Lower bounds from smaller clusters, for charges (+5, −2, −1, −1, −1) of masses (10, 3, 2, 1, 1) in a plane

Five point charges move in a continuous plane, with H = Σ pᵢ²/2mᵢ + Σᵢ<ⱼ qᵢqⱼ/rᵢⱼ and ħ = 1. Particles 1 to 5 have charges +5, −2, −1, −1, −1 and masses 10, 3, 2, 1, 1. E is the bottom of the spectrum, at zero total momentum, with identical particles symmetric in space. Labels such as 12 name groups of particles. Bound E by splitting H.

Bounds are rounded outwards (lower ones down, upper ones up). Gaps, and percentages of them, come from the printed numbers.

If H is split into pieces, E is at least the sum of their ground energies. An attraction −g/r with kinetic energy νk²/2, where the momentum k is conjugate to the separation, has the ground energy −2g²/ν. An isolated pair has ν = 1/mᵢ + 1/mⱼ:
attracting pairs | g | ν | energy alone
12 | 10 | 13/30 | −461.5
13 | 5 | 0.6 | −250/3
14, 15 | 5 | 1.1 | −45.45

Drop the repulsions (23, 24, 25, 34, 35, 45) and divide each particle's kinetic energy equally among its attractions. Rounded down, the pairs get ν₁₂ = 0.3583; ν₁₃ = 0.525; ν₁₄ = ν₁₅ = 1.025, so E ≥ −2[100/0.3583 + 25/0.525 + 2 × 25/1.025] ≥ −751.0. Better, particle 1 gives all to 12. Then ν₁₂ = 13/30; ν₁₃ = 0.5; ν₁₄ = ν₁₅ = 1, and E ≥ −2[100/(13/30) + 25/0.5 + 2 × 25/1] ≥ −661.6.

At zero total momentum p₁ can be eliminated, and any combination Σcₙpₙ with cⱼ − cᵢ = 1 (and c₁ = 0) is conjugate to the separation of i and j. A semidefinite program picks
k₁₂ = p₂ + 0.194p₃ + 0.206p₄ + 0.206p₅, ν₁₂ = 0.432
k₁₃ = 0.027p₂ + p₃ + 0.091p₄ + 0.091p₅, ν₁₃ = 0.581
k₁₄ = 0.008p₂ + 0.027p₃ + p₄ + 0.036p₅, ν₁₄ = 1.073
k₁₅ = 0.008p₂ + 0.027p₃ + 0.036p₄ + p₅, ν₁₅ = 1.073
To three decimals, Σνk² is 0.433p₂² + 0.599p₃² + 1.098p₄² + 1.098p₅² + 0.2p₂·p₃ + 0.199p₂·p₄ + 0.199p₂·p₅ + 0.2p₃·p₄ + 0.2p₃·p₅ + 0.201p₄·p₅, and twice the kinetic energy is 0.433p₂² + 0.6p₃² + 1.1p₄² + 1.1p₅² + 0.2p₂·p₃ + 0.2p₂·p₄ + 0.2p₂·p₅ + 0.2p₃·p₄ + 0.2p₃·p₅ + 0.2p₄·p₅. Unrounded, the latter minus the former is positive semidefinite. So E ≥ −2[100/0.432 + 25/0.581 + 2 × 25/1.073] ≥ −642.3.

A triple can also keep part of a repulsion. Each takes a positive part of the kinetic form, which fixes its three ν (rounded here, with their shares of the isolated values; the rest of each is spent in triples that lack that pair). Its energy is at least inf (hφ)/φ for its Hamiltonian h and any φ > 0 (Barta). Here log φ is a polynomial of 255 terms in compactified distances, and Bernstein expansions verify the infimum. With optimized shares:
123: potential −5.5/r₁₂ − 3.45/r₁₃ + 2/r₂₃, with ν₁₂ = 0.2376 (55%), ν₁₃ = 0.3566 (59%), ν₂₃ = 0.4455 (53%). Its pair 12 alone would have −254.6, and the triple is above −271.84.
124 (and likewise 125): potential −2.25/r₁₂ − 2.6/r₁₄ + 2/r₂₄, with ν₁₂ = 0.09786 (23%), ν₁₄ = 0.37373 (34%), ν₂₄ = 0.38772 (29%). Its pair 12 alone would have −103.5, and the triple is above −106.47.
134 (and likewise 135): potential −0.775/r₁₃ − 1.4/r₁₄ + 1/r₃₄, with ν₁₃ = 0.1203 (20%), ν₁₄ = 0.3881 (35%), ν₃₄ = 0.3873 (26%). Its pair 14 alone would have −10.10, and the triple is above −11.88.
145: potential −1/r₁₄ − 1/r₁₅ + 1/r₄₅, with ν₁₄ = 0.3281 (30%), ν₁₅ = 0.3281 (30%), ν₄₅ = 0.4991 (25%). Its pair 14 alone would have −6.10, and the triple is above −6.86.
So E ≥ −271.84 − 2 × 106.47 − 2 × 11.88 − 6.86 ≥ −515.4.

From above, 300 correlated Gaussians give E ≤ −511.1, in ball arithmetic. Relative to that energy:
pieces | E ≥ | gap | seconds
pairs, equal shares | −751.0 | 47% | –
pairs, tuned shares | −661.6 | 29% | –
pairs, mixed momenta | −642.3 | 26% | 0.03
triples | −515.4 | 0.84% | 100
Thus −515.4 ≤ E ≤ −511.1, from the row for triples. Triples close 97% of the gap that pairs leave.

The rest is uncertified. The triples' own trial energies add up to −512.9, so up to about 58% of their gap comes from bounding them, and the rest from the splitting. With the repulsions dropped, the best triples would give about −640. In the Gaussian state the repulsion is 39.2 (23), 31.4 (24, 25), 12.7 (34, 35) and 4.14 (45), or 67% of the pairs' gap of 131.2. Each triple's mean in that state exceeds its bound. The last column is the loss, relative to |E|, of the best splitting without that triple and its copies.
triple | mean | excess, over all copies | loss without it
123 | −270.44 | 1.40 | 9.5%
124 (×2) | −105.74 | 1.46 | 8.9%
134 (×2) | −11.40 | 0.96 | 2.7%
145 | −6.42 | 0.44 | 0.83%

The relaxations' optimal ⟨1/r⟩, beside the Gaussian state's:
pairs | coupling | pairs' optimum | triples' optimum | Gaussians
12 | −10 | 92.6 | 91 | 91.5
13 | −5 | 34.4 | 22 | 22.4
14, 15 | −5 | 18.6 | 8.6 | 8.22
23 | +2 | dropped | 19 | 19.6
24, 25 | +2 | dropped | 7.8 | 7.86
34, 35 | +1 | dropped | 5.7 | 6.33
45 | +1 | dropped | 3.5 | 4.14